Local energies of the spin-½ Heisenberg ladder with decorated rungs

Each cell n ∈ ℤ has spins aₙ, bₙ and cₙ of length ½ (ħ = 1), and

H = Σₙ [aₙ·aₙ₊₁ + cₙ·cₙ₊₁ + aₙ·bₙ + bₙ·cₙ].

Bound the ground-state energy per cell, e, by Barta's inequality with Jastrow functions.

Bounds are rounded outwards (lower ones down, upper ones and ⟨H⟩ up), but a fraction's decimal after ≈ is rounded to the nearest. Gaps come from the printed bounds.

Turning a₁, c₁, b₂, a₃, c₃, b₄, … by π about z leaves no positive off-diagonal element. The ground state is then nonnegative, so for any ψ > 0, e is an average of the local energy Hψ/ψ per cell over configurations, and at least its minimum. A pattern lists the sites in the order a₁, b₁, c₁, a₂, … and repeats.

For ψ = 1 the local energy is 1 on ↑↑↑, 0 on ↑↑↓, −1 on ↑↓↑, −0.5 on ↑↑↑↑↑↓, −2 on ↑↑↑↓↑↓, −1.5 on ↑↑↓↑↓↑ and −3 on ↑↓↑↓↑↓, and a search of all patterns finds nothing lower than −3.

For ψ = Πₙ u^(2 (aᶻₙbᶻₙ + bᶻₙcᶻₙ)), lowering aᶻₙ and raising aᶻₙ₊₁ multiplies ψ by u^(−2bᶻₙ + 2bᶻₙ₊₁); lowering cᶻₙ and raising cᶻₙ₊₁, by u^(−2bᶻₙ + 2bᶻₙ₊₁); lowering aᶻₙ and raising bᶻₙ, by u^(2cᶻₙ); lowering bᶻₙ and raising cᶻₙ, by u^(−2aᶻₙ) (with the values before the move).

pattern | local energy | at u = 3/4
↑↑↑ | 1 | 1.0000
↑↑↓ | 0.5 − 0.5u⁻¹ | −0.1667
↑↓↑ | −u | −0.7500
↑↑↑↑↑↓ | −0.25 − 0.25u⁻¹ | −0.5833
↑↑↑↓↓↓ | −u⁻² | −1.7778
↑↑↓↓↑↑ | −1.5 − 0.5u⁻¹ | −2.1667
↑↑↓↓↓↑ | −0.5 − 0.5(u⁻² + u⁻¹ + u²) | −2.3368
↑↓↑↓↑↓ | −1 − u − u² | −2.3125

Each piece of the local energy depends on at most five consecutive spins, so a configuration is a path through overlapping words, and the lowest is a cycle. The table shows a few, including the lowest from a search of them all, the pattern ↑↑↓↓↓↑, so e ≥ −673/288 ≈ −2.3368.

For ψ = Πₙ u^(2 (aᶻₙbᶻₙ + bᶻₙcᶻₙ)) v^(2 aᶻₙcᶻₙ) w^(2 (aᶻₙaᶻₙ₊₁ + cᶻₙcᶻₙ₊₁)), lowering aᶻₙ and raising aᶻₙ₊₁ multiplies ψ by u^(−2bᶻₙ + 2bᶻₙ₊₁) v^(−2cᶻₙ + 2cᶻₙ₊₁) w^(−2aᶻₙ₋₁ + 2aᶻₙ₊₂); lowering cᶻₙ and raising cᶻₙ₊₁, by u^(−2bᶻₙ + 2bᶻₙ₊₁) v^(−2aᶻₙ + 2aᶻₙ₊₁) w^(−2cᶻₙ₋₁ + 2cᶻₙ₊₂); lowering aᶻₙ and raising bᶻₙ, by u^(2cᶻₙ) v^(−2cᶻₙ) w^(−2aᶻₙ₋₁ − 2aᶻₙ₊₁); lowering bᶻₙ and raising cᶻₙ, by u^(−2aᶻₙ) v^(2aᶻₙ) w^(2cᶻₙ₋₁ + 2cᶻₙ₊₁).

pattern | local energy | at u = 9/13, v = 15/16, w = 3/4
↑↑↑ | 1 | 1.0000
↑↑↓ | 0.5 − 0.5u⁻¹vw⁻² | −0.7037
↑↓↑ | −uv⁻¹w⁻² | −1.3128
↑↑↑↑↑↓ | 0.25 − 0.25u⁻¹vw² − 0.5w² | −0.2217
↑↑↓↓↑↓ | −0.25 − 0.25(u⁻¹vw⁻² + uv⁻¹w⁻² + uv⁻¹w²) − 0.5w² | −1.5652
↑↓↑↓↑↓ | −1 − uv⁻¹w² − u²v⁻²w² | −1.7221
↑↓↑↑↓↑↓↑↓↓↑↓ | −0.5 − uv⁻¹ − 0.5u²v⁻²w⁻² | −1.7232

With words of ten spins, the search finds no cycle below the pattern ↑↓↑↑↓↑↓↑↓↓↑↓, so e ≥ −1.7232.

A matrix-product state of bond dimension 32 gives e ≤ −1.537. Each row below optimizes one factor for every product of z components of its type and of even degree. Distances count places in the order above. The factors printed above were simplified, so a row of the same type can do better. A gap is the distance to −1.537 as a fraction of |e| ≈ 1.537.

products | factors | e ≥ | gap | some lowest patterns | ⟨H⟩ in ψ | time
pairs, distance ≤ 1 | 3 | −2.296 | 49% | ↑↑↑↓↓↓, ↑↑↓↓↓↑, ↑↓↑↓↑↓ | −1.236 | 0.01 s
pairs, distance ≤ 2 | 6 | −2.049 | 33% | ↓↑↓, ↑↑↑↓↓↓, ↑↑↓↓↑↑ | −0.939 | 0.02 s
pairs, distance ≤ 3 | 9 | −1.705 | 11% | ↑↓↑↓↑↓, ↑↓↑↑↓↓↓↓↑, ↑↑↓↑↑↓↓↓↑↓↓↑ | −1.417 | 0.07 s
pairs, distance ≤ 4 | 12 | −1.687 | 9.8% | ↑↓↑↓↑↓, ↑↓↑↑↓↓↓↓↑, ↑↓↑↑↓↑↓↑↓↓↑↓ | −1.402 | 0.2 s
pairs, distance ≤ 5 | 15 | −1.678 | 9.2% | ↑↑↓↓↓↑, ↑↓↑↓↑↓, ↑↓↓↓↑↑ | −1.421 | 0.9 s
degree ≤ 4, distance ≤ 3 | 12 | −1.692 | 10% | ↑↓↑↓↑↓, ↑↑↓↓↑↓↓↑↑, ↑↓↑↑↓↓↓↓↑ | −1.415 | 0.08 s
degree ≤ 4, distance ≤ 4 | 24 | −1.670 | 8.7% | ↑↑↓↓↓↑, ↑↓↑↓↑↓, ↑↓↓↓↑↑ | −1.407 | 0.5 s

So local energies and that state give −1.670 ≤ e ≤ −1.537. The lower bound comes from the optimized factors of the row “degree ≤ 4, distance ≤ 4”, by a separate certificate that is not printed. For comparison, locally translation-invariant density matrices on eleven spins give e ≥ −1.589 (0.9 s), a gap of 0.052, which is 2.6 times narrower than the 0.133 of local energies. Altogether, with those density matrices, −1.589 ≤ e ≤ −1.537.